CH⁶⁺ at a bond length of 0.6, lowest π state: finding a lower bound with a short, complete proof

An electron moves around two fixed nuclei on the z axis: A, of charge 6, at z = −0.3, and B, of charge 1, at z = 0.3. Its distances are a from A and b from B. E is the lowest level with angular momentum 1 about the z axis. In atomic units, without the constant Coulomb energy between A and B,
  H = −∇²/2 + V, with V = −6/a − 1/b.
A large variational calculation gives a computed E, which guides the searches but is not used in the proofs. The task is to prove a lower bound without a basis set, and to find an upper bound.

Use the prolate spheroidal coordinates λ = 5(a + b)/3 and μ = 5(a − b)/3, and let p = λ² − μ², so that λ ≥ 1, −1 ≤ μ ≤ 1 and V = 50μ/(3p) − 70λ/(3p). The lowest state is unique and has no nodes beyond those that its symmetry forces, so it is χ times a function of λ and μ, where χ = x + iy. As ∇²χ = 0, ∇²(χf) = χΔf, where Δf = ∇²f + 2∇χ·∇f/χ. Then
  |∇λ|² = 100(λ² − 1)/(9p), |∇μ|² = 100(1 − μ²)/(9p), ∇λ·∇μ = 0, Δλ = 400λ/(9p), Δμ = −400μ/(9p).

The local energy of φ = χ exp(−S) is
  W = Hφ/φ = V + ΔS/2 − |∇S|²/2.
For any state ψ of this form, integration by parts gives ⟨ψ|H − W|ψ⟩ = ∫|∇ψ − ψ∇φ/φ|²/2 ≥ 0, so E ≥ inf W (Barta's inequality). Here S must be finite inside the region. It may have cusps, but no kink across a surface, which would add a delta function to W. To be checked by hand, the proof must be short, so allow at most 20 terms in the numerator of W minus a constant, as one fraction in λ and μ. Limits are for ε → 0⁺. Proved bounds are rounded outwards, the window comes from the printed bounds, and its percentage is rounded up.

A beam search adds simple terms to S one at a time, within that limit, with constants sized from the variational calculation. At each step it keeps up to three forms of S, judged by their gap to the computed E and the length of the numerator, and in all it tries about 40. The steps below retrace the winning form, and show in hindsight that all but the last fall short of the final bound. Each new term is compared with others that are picked afterwards, from those that do clearly worse, or from the best few of those that are too long for the search.

Start with S = αλ + βμ, for which
  W = −50α²(λ² − 1)/(9p) − 50β²(1 − μ²)/(9p) + 10(20α − 21)λ/(9p) + 50(3 − 4β)μ/(9p).
A search over simple configurations finds a few that bound inf W from above.
  At λ = 1, μ = ε − 1 (at A), εW tends to C₁ = 100α/9 + 100β/9 − 20, which must not be negative.
  At λ = 3, μ = 1 (on the axis, 0.60 from B), W is W₁ = −50α²/9 + 25α/3 − 25β/9 − 20/3.
So inf W ≤ W₁ + C₁/4 = −50α²/9 + 100α/9 − 35/3 = −55/9 − 50(α − 1)²/9. Whatever the coefficients, that is at most −6.11.

Some candidates for a term γf, with all the coefficients optimized (computed):
  f | terms in the numerator | best γ | inf W
  μ²/(5 + λ) | 24 | −0.36 | −5.74
  μ⁵ | 11 | no gain (meaning under about 1% of what is left to gain)
  μ² | 7 | −0.047 | −5.73
  μ⁴/λ² | 15 | −0.13 | −5.89
  λ/(3 + λ) | 17 | no gain
The winning form has f = μ², for which Δf = 200(1 − 5μ²)/(9p), so that S = αλ + βμ + γμ² and
  W = 100γ(1 − μ²)/(9p) − 50α²(λ² − 1)/(9p) + 10(20α − 21)λ/(9p) + 50(3 − 4β)μ/(9p) − 400γμ²/(9p) − 50(1 − μ²)(β + 2γμ)²/(9p).
A search over simple configurations finds a few that bound inf W from above.
  At λ = 3, μ = −2/3 (0.70 from A), W is W₁ = −400α²/77 − 250β²/693 + 2000βγ/2079 − 4000γ²/6237 + 600α/77 + 400β/231 − 100γ/63 − 730/77.
  At λ = 2, μ = −1/3 (0.50 from A), W is W₂ = −30α²/7 − 80β²/63 + 320βγ/189 − 320γ²/567 + 80α/7 + 40β/21 + 80γ/63 − 94/7.
  At λ = 3, μ = 1 (on the axis, 0.60 from B), W is W₃ = −50α²/9 + 25α/3 − 25β/9 − 50γ/9 − 20/3.
So inf W ≤ 2W₁/5 + 9W₂/20 + 3W₃/20 = −1118α²/231 − 496β²/693 + 2384βγ/2079 − 3184γ²/6237 + 2929α/308 + 349β/308 − 113γ/126 − 8343/770, which is concave. Whatever the coefficients, that is at most −5.714.

Some candidates for a term δf, with all the coefficients optimized (computed):
  f | terms in the numerator | best δ | inf W
  ln(20 + λ² − μ²) | 28 | 0.16 | −5.703
  ln(1.3 − μ²) | 15 | 0.0047 | −5.728
  μ⁴/λ² | 18 | no gain
  ln(2 + λ) | 17 | −0.11 | −5.707
  ln(5 + λ − μ) | 21 | −0.18 | −5.720
The winning form has f = ln(2 + λ), for which Δf = (400λ/(2 + λ) − 100(λ² − 1)/(2 + λ)²)/(9p), so that S = αλ + βμ + γμ² + δ ln(2 + λ).
The optimum has α ≈ 1.01, β ≈ 0.761, γ ≈ −0.0463 and δ ≈ −0.106. To leave room to round the coefficients, aim for E ≥ −5.71.

Round the coefficients to fractions one at a time, optimizing the rest again. Repeat with larger denominators, and keep the shortest proof found. With S = 1.0125λ + 0.7625μ − 0.0475μ² − 0.105 ln(2 + λ),
  p(V + 5.71) = 571λ²/100 − 70λ/3 + 50μ/3 − 571μ²/100
  pΔS/2 = 45λ/2 − 7λ/(3(2 + λ)) + 7(λ² − 1)/(12(2 + λ)²) − 19/36 − 305μ/18 + 95μ²/36
  p|∇S|²/2 = 50(81/80 − 21/(200(2 + λ)))²(λ² − 1)/9 + 50(1 − μ²)(61/80 − 19μ/200)²/9
The variables separate, as p(W + 5.71) = F + G with
  F = −5λ/6 + 571λ²/100 − 7λ/(3(2 + λ)) + 7(λ² − 1)/(12(2 + λ)²) − 50(81/80 − 21/(200(2 + λ)))²(λ² − 1)/9
  G = −19/36 − 5μ/18 − 691μ²/225 − 50(1 − μ²)(61/80 − 19μ/200)²/9
Numerically, F is lowest near λ = 2.10, at 3.9033, and G near μ = −0.42, at −3.8988. As p > 0, it is enough to prove F ≥ 3.9 and G ≥ −3.9.
Clearing the denominators of F,
  N = 9600(2 + λ)²(F − 3.9) = 41248 − 19200λ − 8909λ² + 3904λ³ + 141λ⁴
Put λ = 1 + w, with w ≥ 0. Then
  N = 17184 − 24742w + 3649w² + 4468w³ + 141w⁴
Rounding each coefficient down gives N ≥ Q, where
  Q = 17100 − 24800w + 3640w² + 4460w³ + 141w⁴
    Its terms come closest to cancelling near w = 1.1, so try simple squares, including some that are small there, and choose among them by linear programming:
    = 4450w(1 − w)² + 1045(7 − 6w)²/3 + 95/3 + 10w + 10w³ + 141w⁴
Clearing the denominators of G,
  M = 28800(3.9 + G) = 4095 + 15180μ + 3133μ² − 23180μ³ + 1444μ⁴
Put μ = 1 − 2v, with 0 ≤ v ≤ 1. Then
  M = 672 + 84636v − 230972v² + 139232v³ + 23104v⁴
    Its terms come closest to cancelling near v = 0.71, so try simple squares, including some that are small there, and choose among them by linear programming:
    = 3440v(5 − 7v)² + (2 − 3v)²(336 + 325v + 5132v²)/2 + 2v + 2v² + 3v³/2 + 10v⁴
In the final forms, every term is a product of squares and of factors that are nonnegative in the allowed ranges, so W ≥ −5.71 everywhere, and E ≥ −5.71.

For an upper bound, try ψ = χP exp(−S), with S = αλ and P a polynomial. With the parameters optimized (computed), a constant polynomial gives −5.1924.
For one more term in it, 10 candidates are tried. The best, and a few of those that do clearly worse, would give:
  μ⁴: −5.1954
  μ: −5.6246
  λ²μ²: −5.1937
Keep μ.
The other nine are tried for the next term, and are listed in the same way:
  μ²: −5.6696
  μ³: −5.6249
  λμ²: −5.6611
  λ: −5.6246
Keep μ².

Take S = 46λ/47 and P = 11 − 9μ + 4μ². By the variational principle E ≤ ⟨WP² + |∇P|²/2⟩/⟨P²⟩, where ⟨X⟩ is the mean of X with weight |χ|² exp(−2S). Here
  W = V + ΔS/2 − |∇S|²/2 = 10(10580 − 3149λ + 33135μ − 10580λ²)/(19881p)
  P² = 121 − 198μ + 169μ² − 72μ³ + 16μ⁴
  |∇P|²/2 = 50(81 − 144μ − 17μ² + 144μ³ − 64μ⁴)/(9p)
The volume element times |χ|² is proportional to (1 − μ²)(λ² − 1)(λ² − μ²), with μ from −1 to 1 and λ from 1 to ∞. Every integrand is then a polynomial times exp(−kλ), and the integrals Aₙ of λⁿ exp(−kλ) obey Aₙ = A₀ + nAₙ₋₁/k.
With the exact means, ⟨P²⟩ ≈ 154.617 and ⟨WP² + |∇P|²/2⟩ ≈ −876.543, which proves E ≤ −5.6691.

Together, −5.71 ≤ E ≤ −5.6691, a window of 0.0409. The continuum for this symmetry starts at 0, so the state is bound, and the window is at most 0.73% of its binding energy.